The lowest energy per electron in the attractive Hubbard model on the honeycomb bilayer

Spin-½ electrons move on an infinite two-dimensional lattice with sites A, B, C and D in each cell. Each cell's bonds, with the far end's cell offset in brackets, are of two types:
  α: A–B, C–D, B–A(1,0), D–C(1,0), B–A(0,1), D–C(0,1)
  β (between the layers): A–C, B–D
Each site has four bonds.

  H = −Σ_bonds t T_ij + Σ_sites U d_i,

with T_ij = Σ_σ (c†_iσ c_jσ + h.c.), n_i = n_i↑ + n_i↓ and d_i = n_i↑ n_i↓. Here t = 1 and U = −8. What is the least x = x_c for which H + xN ≥ 0 at every electron number N? Then −x_c is the infimum of the energy per electron.

Bounds are rounded outwards (lower ones down, upper ones up), and Lanczos's values of Δ up. Percentages come from the printed bounds.

A lower bound on x_c. A pair of energy Δ shows that x_c ≥ −Δ/2. At wave vector k the one-electron levels solve ε⁴ − (8 + 4 cos k₁ + 4 cos k₂ + 4 cos(k₁ − k₂))ε² + 10 + 12 cos k₁ + 12 cos k₂ + 2 cos 2k₁ + 4 cos(k₁ + k₂) + 12 cos(k₁ − k₂) + 2 cos 2k₂ + 4 cos(2k₁ − k₂) + 4 cos(k₁ − 2k₂) + 2 cos(2k₁ − 2k₂) = 0. Apply c†_A↑ c†_A↓ + c†_B↑ c†_B↓ + c†_C↑ c†_C↓ + c†_D↑ c†_D↓, summed over the cells R with phase exp(ik·R) at k = (0, 0), to the empty lattice. Lanczos's recursion from this state has the diagonal elements −8, 0, 0, 0, 0 and squared couplings 16, 18, 50/3, 1336/75. Two vectors give Δ = −4 − √(16 + 16) ≤ −9.6568, and further ones −9.9619, −10.0305 and −10.0489.
A larger basis has every configuration, up to translation, that H reaches in a few steps from a pair within one site. With 116 of them, the lowest Δ is about −10.031 at k = (0, 0), −9.847 at (0, π/2), −9.540 at (0, π), −9.789 at (π/3, −π/3), −9.288 at (2π/3, −2π/3), −9.723 at (2π/3, 2π/3) and −9.542 at (π, π/2). At k = (0, 0) the proved bounds are:
steps | configurations | x_c is at least
1 | 20 | 4.8284
2 | 56 | 4.9821
3 | 116 | 5.0156
4 | 200 | 5.0249
6 | 440 | 5.0269
8 | 776 | 5.0270
One electron at k = (0, 0) has energy at most −4.0000, so x_c ≥ 4, which is no better.

An upper bound. Spread the terms of one cell of H + xN over equivalent places in a cluster operator h, or in several (I, II, …). The whole is then a positive sum of symmetric copies of these, so if the empty state is lowest in each, it is an exact ground state. The table has the least x for which this was proved, with each type of term's total shared equally and with the shares optimized. In equal sharing, each of several clusters counts once for every symmetric copy that it has per cell. All sites are equivalent. Sites are named by position, so B10 is site B of cell (1,0).
row | sites | bonds | equal weights | optimized | excess over 5.027 | seconds
(a) | A00 C00; A00 B00 | 1β; 1α | 6.473 | 6.473 | 29% | <0.1
(b) | A00 B00 C00 | 1α 1β | 7.048 | 6.027 | 20% | <0.1
(c) | A00 B00 C00 D00 | 2α 2β | 5.929 | 5.929 | 18% | <0.1
(d) | A00 B00 D00 A01 | 2α 1β | 6.676 | 5.742 | 14% | <0.1
(e) | A00 B00 C00 D00 A01 | 3α 2β | 6.042 | 5.646 | 12% | 0.2
(f) | A00 B00 D00 A01 A10 | 3α 1β | 6.851 | 5.562 | 11% | 0.1
(g) | A00 B00 C00 D00 A01 C01 | 4α 3β | 5.846 | 5.561 | 11% | 0.2
(h) | A00 B00 C00 D00 A01 A10 | 4α 2β | 6.281 | 5.483 | 9.1% | 0.5
(i) | A00 B00 C00 D00 A01 C01 A10 | 5α 3β | 6.046 | 5.429 | 8.0% | 1
(j) | A00 B00 C00 D00 A01 C01 A10 C10 | 6α 4β | 5.984 | 5.362 | 6.7% | 5

Row (a), with sites numbered from 1 as listed, has bonds β 12 in I and α 12 in II. At x = 6.48, take
  h on I = −2 T_12 − 8(d_1 + d_2)/2 + 6.48(n_1 + n_2)/2.
  h on II = −6 T_12 − 24(d_1 + d_2)/2 + 19.44(n_1 + n_2)/2.
With 1, 2, … electrons the lowest levels are all positive: about 1.24, 0.008, 3.72, 4.96 on I; 3.72, 0.02, 11.16, 14.88 on II. So x_c ≤ 6.48. The table's 6.473 has a separate certificate, not shown, with less rounded coefficients.

Row (b) has bonds α 12, β 13. At x = 6.03, take
  h = −6 T_12 − 2 T_13 − 22.903 d_1 − 10.007 d_2 + 0.91 d_3 + 15.509 n_1 + 8.247 n_2 + 0.364 n_3.
The levels are all positive: about 0.005, 0.009, 0.84, 2.14, 13.37, 16.24. So x_c ≤ 6.03. The table's 6.027 has a separate certificate.

Row (f) has bonds α 12 24 25, β 23. At x = 5.57, take
  h = −6(T_12 + T_24 + T_25)/3 − 2 T_23 − 7.316(d_1 + d_4 + d_5)/3 − 22.246 d_2 − 2.438 d_3 + 6.02(n_1 + n_4 + n_5)/3 + 14.253 n_2 + 2.007 n_3.
The levels are all positive: about 0.82, 0.01, 1.45, 1.24, 2.79, 2.56, 4.25, 3.91, 11.27, 12.56. So x_c ≤ 5.57. The table's 5.562 has a separate certificate.

Row (h) has bonds α 12 25 26 34, β 13 24. At x = 5.49, take
  h = −2.182 T_12 − 3.572(T_25 + T_26)/2 − 0.246 T_34 − 0.302 T_13 − 1.698 T_24 − 4.202 d_1 − 20.477 d_2 + 0.255 d_3 − 3.169 d_4 − 4.407(d_5 + d_6)/2 + 3.048 n_1 + 13 n_2 + 0.086 n_3 + 2.276 n_4 + 3.55(n_5 + n_6)/2.
The levels are all positive: about 0.005, 0.01, 0.12, 0.41, 1.20, 1.51, 2.36, 2.72, 3.74, 4.16, 10.89, 11.92. So x_c ≤ 5.49. The table's 5.483 has a separate certificate.

Row (j) is best, and equal weights reach only 5.846. Result: 5.027 ≤ x_c ≤ 5.362. So no larger complex can lie more than 0.335 per electron below the best of the trial states. The upper bound comes from row (j), by a separate certificate that is not shown.